Partition function of an Ising spin glass on four fused hexagons

Spins σ = ±1 on sites a to p have H = −ΣJσσ′ over 19 bonds.
J = 1: bc, cd, ch, hi, ij, jk
J = −1: ab, af, gh, lm
J = 2: de, in, kp, no
J = −2: ej, fg, gl, mn, op
Bound ln Z at kT = 2.

Bounds are rounded outwards (lower ones down, upper ones up), and the gaps between them come from the printed numbers.

As a trial state, keep only the tree ab, af, bc, cd, de, ej, fg, gh, gl, in, kp, lm, mn, no, op. Correlations multiply along it, with t₁ = tanh(1/2) = 0.4621 and t₂ = tanh(1) = 0.7616, so the other bonds' J⟨σσ⟩ are: ch via bafg, t₁⁴t₂; hi via glmn, t₁²t₂³; ij via nmlgfabcde, −t₁⁵t₂⁶; jk via edcbafglmnop, t₁⁵t₂⁸. Gibbs–Bogoliubov adds (t₁⁴t₂ + t₁²t₂³ − t₁⁵t₂⁶ + t₁⁵t₂⁸)/T to 16 ln 2 + 6 ln cosh(1/2) + 9 ln cosh(1), so ln Z ≥ 15.778. Retuning the tree's correlations gives 15.800, with gh moving most, to −0.60.

If a random tree contains each bond with probability ρ, then H is the mean of tree models with couplings J/ρ, and convexity bounds ln Z from above. With the two trees
ab, bc, cd, de, ej, fg, gh, gl, hi, in, jk, kp, mn, no, op
ab, af, cd, ch, de, ej, fg, gl, ij, in, kp, lm, mn, no, op
equally likely, ln Z ≤ 16 ln 2 + 2 ln cosh(1/2) + 13 ln cosh(1) ≤ 16.970. Weighting all spanning trees by Π|J| makes ρ = |J| times the effective resistance: it runs from about 0.62 on ij to about 0.90 on fg. The unrounded values give 17.052.

Any n sites can hold Σρ ≤ n − 1, and within that limit the best ρ evens out |J|/ρ. Taking the densest part each time, and then contracting it, gives the bonds among d, e, i, j, k, m, n, o, p, with Σ|J| = 16 for eight tree bonds; then fg, gl, with Σ|J| = 4 for two tree bonds; then cd, ch, gh, hi, lm, with Σ|J| = 5 for three tree bonds; then ab, af, bc, with Σ|J| = 3 for two tree bonds. So ln Z ≤ 16 ln 2 + 10 ln cosh(1) + 3 ln cosh(5/6) + 2 ln cosh(3/4) ≤ 16.885, whatever the signs.

Splitting Z by the relative signs of some spins merges them into one, which feels the sum of their fields. Each line bounds one branch's ln Z with its own best ρ, after any constant ΣJσσ′/T among the merged spins.
m = o: field −l − 2p; 15 ln 2 + 7 ln cosh(1) + 7 ln cosh(5/7) ≤ 15.0855
m = −o: field −l − 4n + 2p; 15 ln 2 + ln cosh(2) + 8 ln cosh(1) + 3 ln cosh(5/6) + 2 ln cosh(3/4) ≤ 16.6486
m = o = k: field j − l; 14 ln 2 + 5 ln cosh(1) + 7 ln cosh(5/7) ≤ 13.525
m = o = −k: field −j − l − 4p; 14 ln 2 + ln cosh(2) + 5 ln cosh(1) + 7 ln cosh(5/7) ≤ 14.850
m = −o = k: field j − l − 4n + 4p; 14 ln 2 + 2 ln cosh(2) + 6 ln cosh(1) + 3 ln cosh(5/6) + 2 ln cosh(3/4) ≤ 16.413
m = −o = −k: field −j − l − 4n; 14 ln 2 + ln cosh(2) + 6 ln cosh(1) + 3 ln cosh(5/6) + 2 ln cosh(3/4) ≤ 15.088
The table sums Z over these branches and those of further splits, giving each its own retuned tree for the lower bound. The spins are picked greedily for the upper bound, in an untimed search. Gaps are relative to ln Z − 16 ln 2, which by enumeration is 5.067.
spins merged | ln Z ≥ | ln Z ≤ | gap | time
mo | 15.768 | 16.839 | 21% | 0.2 s
mok | 15.868 | 16.839 | 19% | 0.3 s
moki | 15.949 | 16.510 | 11% | 0.4 s
mokig | 16.050 | 16.347 | 5.9% | 0.6 s
mokigf | 16.053 | 16.347 | 5.8% | 1 s
mokigfl | 16.053 | 16.347 | 5.8% | 2 s
mokigfln | 16.053 | 16.347 | 5.8% | 3 s

Of four rings of 6 bonds, cdejih and ijkpon are frustrated. Enumeration gives the levels −26 (×2), −24 (×2), −22 (×26), −20 (×96), … and ln Z = 16.157. Bethe's choice ρ = 1 gives 16.196. At other temperatures, without branching, ln Z is bounded as follows.
T | tree ≥ | exact | reweighted ≤
8 | 11.41 | 11.45 | 11.50
4 | 12.35 | 12.48 | 12.69
1 | 26.97 | 27.12 | 29.08
1/2 | 52.71 | 52.72 | 56.71